Density-matrix bounds for trioxidane (HOOOH) as its O–O bonds stretch, (8e, 8o)

The model geometry is C2, with these bond lengths in Å: O1–O2, O2–O3 1.40; O1–H1, O3–H2 0.97. Angles: O3–O2–O1 108°, H1–O1–O2 103°. Dihedral: O3–O2–O1–H1 82°. From there O1–O2 and O2–O3 are set to r = 1.2, 1.4, 1.7, 2, 2.4, 2.8 and 3.5 Å, the pieces moving rigidly. At each point H is the Coulomb Hamiltonian of 8 electrons in the 8 natural orbitals of a ¹A CASSCF/cc-pVDZ solution, with 9 inner orbitals (5 a, 4 b) kept full. This finite model is defined by its integrals in double precision, and its lower bounds say nothing about the continuum.

Orbitals at 1.4 Å (C2 labels; main atomic weights):
1 (a): σ(O–H); O1/O3 2p 66%, H 1s 28%
2 (b): σ(O–H); O1/O3 2p 64%, H 1s 30%
3 (a): σ(O–O); O2 2p 54%, O1/O3 2p 43%
4 (b): σ(O–O); O1/O3 2p 55%, O2 2p 43%
5 (a): σ*(O–O); O1/O3 2p 47%, O2 2p 33%
6 (b): σ*(O–O); O2 2p 50%, O1/O3 2p 40%
7 (b): σ*(O–H); H 1s 61%, O1/O3 2p 23%
8 (a): σ*(O–H); H 1s 58%, O1/O3 2p 22%, non-valence 12%

E(r) is H's lowest singlet eigenvalue, in millihartree (mEh) from −225.557 hartree. The correlation energy will mean its depth below the restricted Hartree–Fock solution of H that is reached from Φ, the closed-shell determinant of these orbitals with most weight in that state. How do the lower bounds hold up along this path, and do MP2 or coupled cluster fall below them?

Energy bounds are rounded outwards (lower ones down, upper ones up), and MP2, CCSD and CCSD(T) energies towards E. The bounds' gaps, and the percentages that follow, come from the printed numbers.

⟨H⟩ is linear in the one- and two-electron density matrices (the moments), so its minimum under conditions that every state obeys is a lower bound, here certified in interval arithmetic. The minimizing moments are called the optimum. With annihilators a, occupations n = a†a and their total N, ⟨B†B⟩ ≥ 0 for any linear combination B of monomials aa (D), a†a† (Q) or a†a (G). For aaa (T1) or a†aa (T2), the three-electron terms cancel in ⟨B†B + BB†⟩ ≥ 0. The moments are spin-invariant, and obey the sum rules ⟨X(N − 8)⟩ = ⟨XS_z⟩ = 0 for X = 1 or a†a.

Full CI gives the trial state Ψ (¹A), which is numerically exact, so the gaps below are the lower bounds' own slack.
r | natural occupations | weight of Φ | correlation energy | E ≤
1.2 Å | 1.98 1.98 1.98 1.97 0.03 0.02 0.02 0.02 | 0.96 | 114 | −49.814
1.4 Å | 1.98 1.98 1.94 1.94 0.06 0.05 0.02 0.02 | 0.92 | 149 | −148.382
1.7 Å | 1.98 1.98 1.82 1.80 0.20 0.17 0.02 0.02 | 0.80 | 228 | −124.008
2 Å | 1.98 1.98 1.59 1.55 0.46 0.40 0.02 0.02 | 0.60 | 337 | −85.727
2.4 Å | 1.98 1.98 1.28 1.23 0.77 0.71 0.02 0.02 | 0.35 | 464 | −65.484
2.8 Å | 1.98 1.98 1.12 1.10 0.90 0.88 0.02 0.02 | 0.25 | 506 | −60.698
3.5 Å | 1.98 1.98 1.02 1.02 0.98 0.98 0.02 0.02 | 0.19 | 527 | −58.418

Lower bounds, with each gap as a share of the correlation energy:
r | DQ | DQG | DQG+T1 | DQG+T1+T2
1.2 Å | −561 (448%) | −55.93 (5.4%) | −51.164 (1.2%) | −50.010 (0.17%)
1.4 Å | −1352 (808%) | −156.35 (5.3%) | −150.70 (1.6%) | −148.854 (0.32%)
1.7 Å | −1763 (719%) | −136.16 (5.3%) | −128.41 (1.9%) | −125.075 (0.47%)
2 Å | −1910 (541%) | −99.26 (4.0%) | −89.19 (1.0%) | −86.757 (0.31%)
2.4 Å | −2006 (418%) | −74.21 (1.9%) | −66.470 (0.21%) | −65.796 (0.067%)
2.8 Å | −2072 (397%) | −64.93 (0.84%) | −60.921 (0.044%) | −60.774 (0.015%)
3.5 Å | −2168 (400%) | −60.398 (0.38%) | −58.434 (0.0030%) | −58.422 (0.00076%)
mean seconds | 0.1 | 0.2 | 0.6 | 4.2

Next is the DQG optimum, uncertified. An eigenvalue is the least value of a condition's mean square over B with coefficients of norm 1 (– if above −10⁻⁵).
r | DQG gap | largest difference from Ψ's occupations | T1 eigenvalue | T2 eigenvalue | gap closed by T1
1.2 Å | 6.116 | 0.0037 | −0.0058 | −0.013 | 78%
1.4 Å | 7.968 | 0.0078 | −0.0064 | −0.013 | 71%
1.7 Å | 12.152 | 0.017 | −0.017 | −0.029 | 64%
2 Å | 13.533 | 0.010 | −0.035 | −0.058 | 74%
2.4 Å | 8.726 | 0.047 | −0.062 | −0.10 | 89%
2.8 Å | 4.232 | 0.043 | −0.063 | −0.11 | 95%
3.5 Å | 1.980 | 0.015 | −0.042 | −0.066 | 99.2%

At 1.4 Å, Ψ has the leading weights |22220000⟩ 0.921, |22111100⟩ 0.023, |22022000⟩ 0.012 (digits are occupations of that point's natural orbitals, in order). The DQG optimum violates T1, for example on orbitals 4 [σ(O–O)] and 5, 6 [σ*(O–O)]. Take B₁ = a₅↓a₅↑a₄↑ and B₂ = a₆↓a₆↑a₄↑ (braces are anticommutators).
rounded mean of | Ψ | DQG
{B₁†, B₁} = n₄↑n₅↑n₅↓ + (1−n₄↑)(1−n₅↑)(1−n₅↓) = 1 − n₄↑ − n₅↑ − n₅↓ + n₄↑n₅↑ + n₄↑n₅↓ + n₅↑n₅↓ | 0.0228 | 0.0287
{B₂†, B₂} = n₄↑n₆↑n₆↓ + (1−n₄↑)(1−n₆↑)(1−n₆↓) | 0.0083 | 0.0011
{B₁†, B₂} = [n₄↑ + (1−n₄↑)]a†₅↑a†₅↓a₆↓a₆↑ = a†₅↑a†₅↓a₆↓a₆↑ | 0.0116 | 0.0121
In the last column the cross term's size exceeds the Cauchy–Schwarz limit √(0.0287×0.0011) = 0.0056. For B = B₁ − 2B₂, ⟨B†B + BB†⟩ = 0.0287 + 4×0.0011 − 4×0.0121 = −0.0153, against 0.0096 in Ψ. Alone, this 2×2 block gives E ≥ −156.22, closing 1.6% of the gap.

That optimum also violates T2, for example on orbitals 3, 4 [σ(O–O)] and 6 [σ*(O–O)]. Take B₁ = a†₄↓a₆↑a₃↑ and B₂ = a†₃↓a₆↑a₄↑.
rounded mean of | Ψ | DQG
{B₁†, B₁} = n₃↑(1−n₄↓)n₆↑ + (1−n₃↑)n₄↓(1−n₆↑) = n₄↓ − n₃↑n₄↓ + n₃↑n₆↑ − n₄↓n₆↑ | 0.0229 | 0.0299
{B₂†, B₂} = (1−n₃↓)n₄↑n₆↑ + n₃↓(1−n₄↑)(1−n₆↑) | 0.0083 | 0.0005
{B₁†, B₂} = −[n₆↑ + (1−n₆↑)]a†₃↑a†₃↓a₄↓a₄↑ = −a†₃↑a†₃↓a₄↓a₄↑ | −0.0118 | −0.0115
In the last column the cross term's size exceeds the Cauchy–Schwarz limit √(0.0299×0.0005) = 0.0039. For B = B₁ + 2B₂, ⟨B†B + BB†⟩ = 0.0299 + 4×0.0005 − 4×0.0115 = −0.0141, against 0.0089 in Ψ. Alone, this 2×2 block gives E ≥ −156.26, closing 1.1% of the gap.

At 2 Å, where the DQG gap is largest in mEh, Ψ has the leading weights |22220000⟩ 0.597, |22111100⟩ 0.150, |22202000⟩ 0.094. The DQG optimum violates T1, for example on orbitals 3, 4 [σ(O–O)] and 6 [σ*(O–O)]. Take B₁ = a₆↑a₄↓a₄↑ and B₂ = a₆↑a₃↓a₃↑.
rounded mean of | Ψ | DQG
{B₁†, B₁} = n₄↑n₄↓n₆↑ + (1−n₄↑)(1−n₄↓)(1−n₆↑) = 1 − n₄↑ − n₄↓ − n₆↑ + n₄↑n₄↓ + n₄↑n₆↑ + n₄↓n₆↑ | 0.168 | 0.173
{B₂†, B₂} = n₃↑n₃↓n₆↑ + (1−n₃↑)(1−n₃↓)(1−n₆↑) | 0.023 | 0.001
{B₁†, B₂} = [n₆↑ + (1−n₆↑)]a†₄↑a†₄↓a₃↓a₃↑ = a†₄↑a†₄↓a₃↓a₃↑ | 0.061 | 0.072
In the last column the cross term's size exceeds the Cauchy–Schwarz limit √(0.173×0.001) = 0.013. For B = B₁ − 2B₂, ⟨B†B + BB†⟩ = 0.173 + 4×0.001 − 4×0.072 = −0.111, against 0.016 in Ψ. Alone, this 2×2 block gives E ≥ −97.76, closing 11% of the gap.

That optimum also violates T2, for example on orbitals 3, 4 [σ(O–O)] and 6 [σ*(O–O)]. Take B₁ = a†₃↓a₆↑a₄↑ and B₂ = a†₄↓a₆↑a₃↑.
rounded mean of | Ψ | DQG
{B₁†, B₁} = (1−n₃↓)n₄↑n₆↑ + n₃↓(1−n₄↑)(1−n₆↑) = n₃↓ − n₃↓n₄↑ − n₃↓n₆↑ + n₄↑n₆↑ | 0.169 | 0.179
{B₂†, B₂} = n₃↑(1−n₄↓)n₆↑ + (1−n₃↑)n₄↓(1−n₆↑) | 0.023 | −0.002
{B₁†, B₂} = −[n₆↑ + (1−n₆↑)]a†₄↑a†₄↓a₃↓a₃↑ = −a†₄↑a†₄↓a₃↓a₃↑ | −0.061 | −0.072
The last column's −0.002 for B₂ is already impossible, and the cross term makes it worse. For B = B₁ + 2B₂, ⟨B†B + BB†⟩ = 0.179 − 4×0.002 − 4×0.072 = −0.117, against 0.017 in Ψ. Alone, this 2×2 block gives E ≥ −97.92, closing 9.9% of the gap.

At 3.5 Å, Ψ has the leading weights |22111100⟩ 0.244, |22220000⟩ 0.193, |22202000⟩ 0.183. The DQG optimum violates T1, for example on orbitals 3, 4 [σ(O–O)] and 5, 6 [σ*(O–O)]. Take B₁ = a₅↓a₅↑a₄↑ and B₂ = a₆↑a₅↑a₃↓.
rounded mean of | Ψ | DQG
{B₁†, B₁} = n₄↑n₅↑n₅↓ + (1−n₄↑)(1−n₅↑)(1−n₅↓) = 1 − n₄↑ − n₅↑ − n₅↓ + n₄↑n₅↑ + n₄↑n₅↓ + n₅↑n₅↓ | 0.000 | 0.007
{B₂†, B₂} = n₃↓n₅↑n₆↑ + (1−n₃↓)(1−n₅↑)(1−n₆↑) | 0.042 | −0.001
{B₁†, B₂} = [n₅↑ + (1−n₅↑)]a†₄↑a†₅↓a₆↑a₃↓ = a†₄↑a†₅↓a₆↑a₃↓ | 0.000 | 0.020
The last column's −0.001 for B₂ is already impossible, and the cross term makes it worse. For B = B₁ − B₂, ⟨B†B + BB†⟩ = 0.007 − 0.001 − 2×0.020 = −0.034, against 0.042 in Ψ. Alone, this 2×2 block gives E ≥ −60.396, closing 0.1% of the gap.

MP2, CCSD (iterated from the CISD amplitudes) and CCSD(T) are floating-point values for the same H, on the restricted Hartree–Fock solution that Φ relaxes to. A value below a lower bound is marked with the first rung that shows it. A – means that the method was not run, the reference being too poor, or did not converge. Unmarked values lie above E.
r | HOMO–LUMO gap (hartree) | MP2 | CCSD | CCSD(T)
1.2 Å | 1.53 | −21.9 | −49.56 | −49.685
1.4 Å | 1.09 | −110.1 | −147.64 | −147.99
1.7 Å | 0.64 | −59.1 | −121.9 | −122.93
2 Å | 0.44 | 12.9 | −87.01 < DQG+T1+T2 | −90.4 < DQG+T1
2.4 Å | 0.19 | 115.6 | −97.0 < DQG | −104.4 < DQG
2.8 Å | 0.13 | −55.3 | – | –
3.5 Å | 0.09 | −276.2 < DQG | – | –
CCSD is below this H's exact energy at 2 Å and 2.4 Å, at 2.4 Å by at least −65.796 − (−97.0) = 31.204 mEh (6.7% of the correlation energy). CCSD(T) is below this H's exact energy at 2 Å and 2.4 Å, at 2.4 Å by at least −65.796 − (−104.4) = 38.604 mEh (8.3% of the correlation energy). MP2 is below this H's exact energy at 3.5 Å, by at least −58.422 − (−276.2) = 217.778 mEh (41% of the correlation energy).

One point's lower bound and another's upper bound enclose E(3.5 Å) − E(1.4 Å), which the trial energies put at 89.964.
conditions | at least | at most | width over that
DQG | −60.398 − (−148.382) = 87.984 | −58.418 − (−156.35) = 97.932 | 11%
DQG+T1 | −58.434 − (−148.382) = 89.948 | −58.418 − (−150.70) = 92.282 | 2.6%
DQG+T1+T2 | −58.422 − (−148.382) = 89.96 | −58.418 − (−148.854) = 90.436 | 0.53%
DQG proves that 1.4 Å is the lowest of these points in this orbital space, whereas DQ cannot rule out 1.2 Å, 1.7 Å, 2 Å, 2.4 Å, 2.8 Å or 3.5 Å.